Casimir bounds for Ni₁₂ as a 12-site fragment of the face-centred cubic lattice

All 12 sites are Ni²⁺ (s = 1). H = Σ J Sᵢ·Sⱼ over 29 bonds (model values, cm⁻¹):
J = 10 on 1–3, 1–4, 1–5, 1–6, 2–3, 2–7, 2–8, 2–9, 2–10, 3–4, 3–5, 3–8, 3–10, 3–11, 4–6, 4–11, 5–6, 5–10, 5–11, 6–11, 7–8, 7–9, 7–12, 8–10, 8–12, 9–10, 9–12, 10–11, 10–12
Bound E₀, the lowest of its 531,441 energies, by splitting H into solvable pieces.

Bounds are rounded outwards (lower ones down, upper ones up). Gaps, the slack and its shares come from the printed numbers.

If H is a sum of pieces, E₀ is at least the sum of their lowest eigenvalues. S(A) sums the spins on the sites A, so S(A)² = Σ s(s+1) + 2Σ Sᵢ·Sⱼ. Two such spins of sizes a and b, coupled to c (written a ⊗ b → c), have S(A)·S(B) = [c(c+1) − a(a+1) − b(b+1)]/2. Images are under the 8 symmetries generated by (1 4)(5 11), (2 8)(9 12) and (1 9)(2 5)(3 10)(4 12)(6 7)(8 11).

Minimizing each bond, E₀ ≥ −29×10×1×(1 + 1) = −580. That would need S₃·S(1,2,4,5,8,10,11) = −7×2 = −14, below its minimum −8.

A star is a site with some of its neighbours. A linear program shares the couplings among stars:
  5 S₃·S(1,2,4,5,8,10,11) ≥ −5×1×(7 + 1) = −40; likewise S₁₀·S(2,3,5,8,9,11,12)
  5 S₂·S(3,7,8,9,10) ≥ −5×1×(5 + 1) = −30; likewise S₅·S(1,3,6,10,11), S₈·S(2,3,7,10,12) and S₁₁·S(3,4,5,6,10)
  5 S₁·S(3,4,5,6) ≥ −5×1×(4 + 1) = −25; likewise S₄·S(1,3,6,11), S₉·S(2,7,10,12) and S₁₂·S(7,8,9,10)
  5 S₆·S(1,4,5,11) ≥ −5×1×(4 + 1) = −25; likewise S₇·S(2,8,9,12)
Pairs in several pieces get their full J: 2×5 = 10 on 1–3, 1–4, 1–5, 1–6, 2–3, 2–7, 2–8, 2–10, 3–10 (and pairs equivalent by symmetry). So E₀ ≥ −2×40 − 4×30 − 4×25 − 2×25 = −350. No weights do better: ⟨Sᵢ·Sⱼ⟩ = −1 on 1–3, 1–4, 2–3, 2–8, 2–10; −1.75 on 1–5; −1.25 on 1–6, 2–7; −2 on 3–10 (and images) obeys all such inequalities at this energy. But it makes S(2,3,8,10)² = 8 + 2×(−5×1 − 2) = −6, below its minimum 0.

Adding triangles and tetrahedra:
  5 S(2,3,8,10)² ≥ 0; likewise S(3,5,10,11)²
  5 S(1,3,4)² ≥ 0; likewise S(9,10,12)²
  5 S(1,5,6)² ≥ 0; likewise S(2,7,9)², S(4,6,11)² and S(7,8,12)²
  −10 S₃·S₁₀ ≥ −10×1×1 = −10
Pairs in several pieces get their full J: 2×10 − 10 = 10 on 3–10 (and pairs equivalent by symmetry). Subtract the squares' s(s+1) terms, 130×2 = 260. So E₀ ≥ −10 − 260 = −270. Bicliques such as S(1,11)·S(3,4,5,6) gain nothing.

S(A)², S(B)² and S(A)·S(B) commute, so mixed pieces are solvable too, bonded or not:
  5 S₂·S(3,7,8,9,10) + 1.25 S(3,7,8,9,10)² is least at 1 ⊗ 2 → 1: 5×(−3) + 1.25×6 = −7.5 [4 images]
  5 S₁·S(3,4,5,6) + 1.25 S(3,4,5,6)² is least at 1 ⊗ 2 → 1: 5×(−3) + 1.25×6 = −7.5 [4 images]
  −2.5 S₁·S₁₀ ≥ −2.5×1×1 = −2.5; likewise S₃·S₉, S₃·S₁₂ and S₄·S₁₀
  −5 S₁·S₁₁ ≥ −5×1×1 = −5; likewise S₂·S₁₂, S₄·S₅ and S₈·S₉
  2.5 S₂·S₃ ≥ −2.5×1×(1 + 1) = −5; likewise S₃·S₈, S₅·S₁₀ and S₁₀·S₁₁
  −10 S₃·S₆ ≥ −10×1×1 = −10; likewise S₇·S₁₀
  −5 S₃·S₇ ≥ −5×1×1 = −5; likewise S₆·S₁₀
Pairs in several pieces get their full J: 5 + 2×2.5 = 10 on 1–3, 1–6, 2–3, 2–7, 2–10; 2×5 = 10 on 1–4, 1–5, 2–8; 2.5 − 2.5 = 0 on 1–10; 2×2.5 − 5 = 0 on 1–11, 3–7; 4×2.5 − 10 = 0 on 3–6; 4×2.5 = 10 on 3–10 (and pairs equivalent by symmetry). Subtract the squares' s(s+1) terms, 45×2 = 90. So E₀ ≥ −4×7.5 − 4×7.5 − 4×2.5 − 4×5 − 4×5 − 2×10 − 2×5 − 90 = −230.

Any state's mean energy bounds E₀ from above. A collinear state with 3, 6, 7, 10 down frustrates 1–4, 1–5, 2–8, 2–9, 3–10, 4–11, 5–11, 8–12, 9–12 and gives −20×10 + 9×10 = −110. In a coupled state Sᵢ acts as gᵢS(A) (projection theorem), with g = 1 at first. Joining A to B adds the energy K times the product S(A)·S(B), where K = Σ J gᵢgⱼ over the bonds between them:
  Align S(1,11) to 2: g = 1/2.
  Align S(2,12) to 2: g = 1/2.
  Align S(3,6) to 2: g = 1/2.
  Align S(4,5) to 2: g = 1/2.
  Align S(7,10) to 2: g = 1/2.
  Align S(8,9) to 2: g = 1/2.
  S(1,11) with S(3,6), 2 ⊗ 2 → 2: product (6 − 6 − 6)/2 = −3, K = 4×10×(1/2)×(1/2) = 10, energy −30; g scales by 1/2 and 1/2.
  S(1,3,6,11) with S(4,5), 2 ⊗ 2 → 0: product (0 − 6 − 6)/2 = −6, K = 8×10×(1/4)×(1/2) = 10, energy −60.
  S(7,10) with S(8,9), 2 ⊗ 2 → 2: product (6 − 6 − 6)/2 = −3, K = 4×10×(1/2)×(1/2) = 10, energy −30; g scales by 1/2 and 1/2.
  S(2,12) with S(7,8,9,10), 2 ⊗ 2 → 0: product (0 − 6 − 6)/2 = −6, K = 8×10×(1/4)×(1/2) = 10, energy −60.
So E₀ ≤ −2×30 − 2×60 = −180, with S = 0.

method | certified E₀ | relative gap to −189.62
29 bonds | ≥ −580.00 | 206%
+ 410 stars | ≥ −350.00 | 85%
+ 24 triangles and tetrahedra | ≥ −270.00 | 42%
+ 87 bicliques | ≥ −270.00 | 42%
24 pieces as above | ≥ −230.00 | 21%
best mixed pieces found on pairs, ≤ 6 connected sites, stars or bicliques (0.1 s) | ≥ −206.74 | 9.0%
SDP, ⟨O†O⟩ ≥ 0 for O linear in the spins (19 moments, <0.1 s) | ≥ −271.07 | 43%
SDP, O quadratic (441 moments, 0.4 s) | ≥ −192.94 | 1.8%
collinear | ≤ −110.00 | 42%
coupled | ≤ −180.00 | 5.1%
matrix-product state (73 multiplets kept, S = 0, 1 s) | ≤ −189.62 | 0

Uncertified ⟨Sᵢ·Sⱼ⟩, averaged over images, in the matrix-product state (coupled state in brackets): −0.479 (−0.750) on 1–3, −1.181 (−0.750) on 1–4, −0.721 (−0.750) on 1–5, −0.513 (−0.750) on 1–6, −0.746 (0.000) on 2–3, −0.933 (−0.750) on 2–7, −0.213 (−0.750) on 2–8, −0.854 (−0.750) on 2–10, 0.810 (0.000) on 3–10. The last split's slack, −189.62 + 230 = 40.38, divides among its pieces by how far their means in that state (from unrounded correlations) exceed their minima:
piece | mean | minimum | share with images
2.5 S₂·S₃ | −1.86 | −5 | 31%
−2.5 S₁·S₁₀ | 0.47 | −2.5 | 29%
5 S₂·S(3,7,8,9,10) + 1.25 S(3,7,8,9,10)² | −5.53 | −7.5 | 20%
5 S₁·S(3,4,5,6) + 1.25 S(3,4,5,6)² | −6.75 | −7.5 | 7%
−5 S₃·S₇ | −3.8 | −5 | 6%
−5 S₁·S₁₁ | −4.50 | −5 | 5%
−10 S₃·S₆ | −9.67 | −10 | 2%